Two qubits with antisymmetric exchange, and two modes with transverse and rotating-wave coupling

With Pauli matrices X, Y, Z and untruncated oscillators a and b, in units of a's quantum,
H = 0.25(Z₁ + Z₂) + X₁Z₂ − Z₁X₂ + a†a + b†b + 0.3(X₁ + X₂)(a + a†) + [(0.3X₁ − 0.3iY₁ + 0.15X₂ − 0.15iY₂)b† + h.c.].
Bound the ground energy E from below, by sums of squares and by constraints on the ground state's moments.

Bounds are rounded outwards (lower ones down, upper ones up). Gaps and percentages come from the printed numbers.

H is real. A Ritz state with up to 8 quanta gives E ≤ −2.16272055, which is S ≈ 0.101 below the uncoupled level at −2.062. Dropping the squares A†A with A = 0.3(X₁ + X₂) + a and A†A with A = 0.3X₁ − 0.3iY₁ + 0.15X₂ − 0.15iY₂ + b leaves −0.405 + 0.07Z₁ + 0.205Z₂ − 0.27X₁X₂ + X₁Z₂ − Z₁X₂ − 0.09Y₁Y₂, so E ≥ −2.3583, a gap of 1.9 S.

Any other squares A†A may be dropped too, if what remains acts on the qubits alone. Letting A combine a, a†, b, b† and qubit operators of the same symmetry gives −2.1702, closing 96% of that gap. Further terms in A, the best pair first, with the runners-up in brackets:
Z₁b and Z₁b†: −2.1661, 98% closed (in their place, the pair with X₂b would reach about −2.1664 and that with iY₁X₂a −2.1669).
Z₁X₂a and Z₁X₂a†: −2.1639, 99% closed (in their place, the pair with Y₁Y₂a would reach about −2.1643 and that with X₂a −2.1646).
iY₁X₂b and iY₁X₂b†: −2.16318, 99.8% closed (in their place, the pair with iZ₁Y₂b would reach about −2.16319 and that with iY₁X₂a −2.16329).

Pruned and rounded, such a certificate is H = R + Σ Qᵢⱼvᵢ†vⱼ, with Q positive semidefinite and given by its lower triangle:
v = (X₁, iY₁, X₂, iY₂, iX₁Y₂, iY₁X₂, Z₁Z₂, a, a†, b, b†),
Q = [0.263; −0.07, 0.121; 0.212, −0.088, 0.296; −0.114, 0.035, −0.052, 0.073; −0.157, 0.075, −0.267, 0.027, 0.261; 0.195, −0.023, 0.19, −0.078, −0.164, 0.187; 0.054, 0.061, −0.031, −0.046, 0.044, 0.055, 0.101; 0.224, −0.015, 0.2, −0.025, −0.096, 0.085, −0.01, 0.953; 0.076, −0.015, 0.1, −0.025, −0.096, 0.085, 0.01, 0, 0.047; 0.238, −0.29, 0.103, −0.181, −0.04, 0.067, −0.039, −0.029, 0.009, 0.968; 0.062, 0.01, 0.047, −0.031, −0.04, 0.067, 0.039, −0.009, 0.029, 0, 0.032].
Expanding reproduces H's terms with oscillators, for example:
X₁a: 0.224 + 0.076 = 0.3
X₂a: 0.2 + 0.1 = 0.3
X₁b: 0.238 + 0.062 = 0.3
iY₁b: 0.29 + 0.01 = 0.3
X₂b: 0.103 + 0.047 = 0.15
iY₂b: 0.181 − 0.031 = 0.15
a†a: 0.953 + 0.047 = 1
b†b: 0.968 + 0.032 = 1
iY₁a: 0.015 − 0.015 = 0
iY₂a: 0.025 − 0.025 = 0
What remains is R = −1.381 − 0.054X₁ + 0.11Z₁ + 0.046X₂ + 0.146Z₂ − 0.424X₁X₂ + 0.344X₁Z₂ − 0.07Y₁Y₂ − 0.518Z₁X₂ + 0.328Z₁Z₂, whose lowest eigenvalue gives E ≥ −2.224. This short version closes 69% of the first gap.

Allowing every A that is linear in the oscillators is the same as minimizing ⟨H⟩ over moments of degree 2 with all ⟨A†A⟩ ≥ 0, and gives −2.1627305. An eigenstate also has ⟨[H, O]⟩ = 0.
A ground state has ⟨O†[H, O]⟩ ≥ 0 as well, since O cannot lower its energy. The cases that limit the fourth moments are
O = a²: ⟨0.6(X₁a†²a + X₂a†²a) + 2a†²a²⟩ ≤ 0.
O = ab: ⟨0.3(X₁a†b†a + X₁a†b†b + X₂a†b†b) − 0.3iY₁a†b†a + 0.15X₂a†b†a − 0.15iY₂a†b†a + 2a†b†ab⟩ ≤ 0.
O = b²: ⟨0.6X₁b†²b − 0.6iY₁b†²b + 0.3X₂b†²b − 0.3iY₂b†²b + 2b†²b²⟩ ≤ 0.

In the table O runs over the products whose commutator fits the degree, and ⟨Oᵢ†[H, Oⱼ]⟩ is a positive matrix.
constraints | moments | lower bound | gap/S | time
degree 2: squares | 125 | −2.1627305 | 9.9e-5 | 30 ms
and [H, O] | 125 | −2.1627261 | 5.5e-5 | 30 ms
and O†[H, O] | 125 | −2.1627261 | 5.5e-5 | 60 ms
degree 4: squares alone | 571 | −2.1627305 | 9.9e-5 | 0.6 s
and O†[H, O] for O = a², ab, b² | 571 | −2.16272092 | 3.7e-6 | 0.6 s
and [H, O] | 571 | −2.16272070 | 1.5e-6 | 0.8 s
and O†[H, O] | 571 | −2.16272056* | 9.9e-8 | 2 s
*Proved, but the solver was too inaccurate to tell whether these constraints give more.
Squares of degree 4 alone gain nothing, as their quartic terms cannot cancel. The solver's residuals are bounded with the ground state's ‖aᵏψ‖ ≤ 0.6ᵏ and ‖bᵏψ‖ ≤ 0.9ᵏ, which follow from taking those powers for O. Maximizing ⟨H⟩ under the last row's constraints gives E ≤ −2.1627205 with no trial state.

With ⟨H⟩ held below the Ritz bound, the sixth row encloses these moments of the equal mixture of ground states:
moment | first row's optimum (uncertified) | proved
⟨Z₁⟩ | −0.176 | [−0.1761, −0.1760]
⟨Z₂⟩ | −0.243 | [−0.2431, −0.2430]
⟨X₁Z₂⟩ | −0.952 | [−0.9521, −0.9520]
⟨Z₁X₂⟩ | 0.921 | [0.9209, 0.9210]
⟨X₁a⟩ | −0.133 | [−0.1332, −0.1331]
⟨X₂a⟩ | −0.125 | [−0.1250, −0.1249]
⟨X₁b⟩ | −0.112 | [−0.1122, −0.1121]
⟨iY₁b⟩ | −0.019 | [−0.0189, −0.0188]
⟨X₂b⟩ | −0.053 | [−0.0531, −0.0530]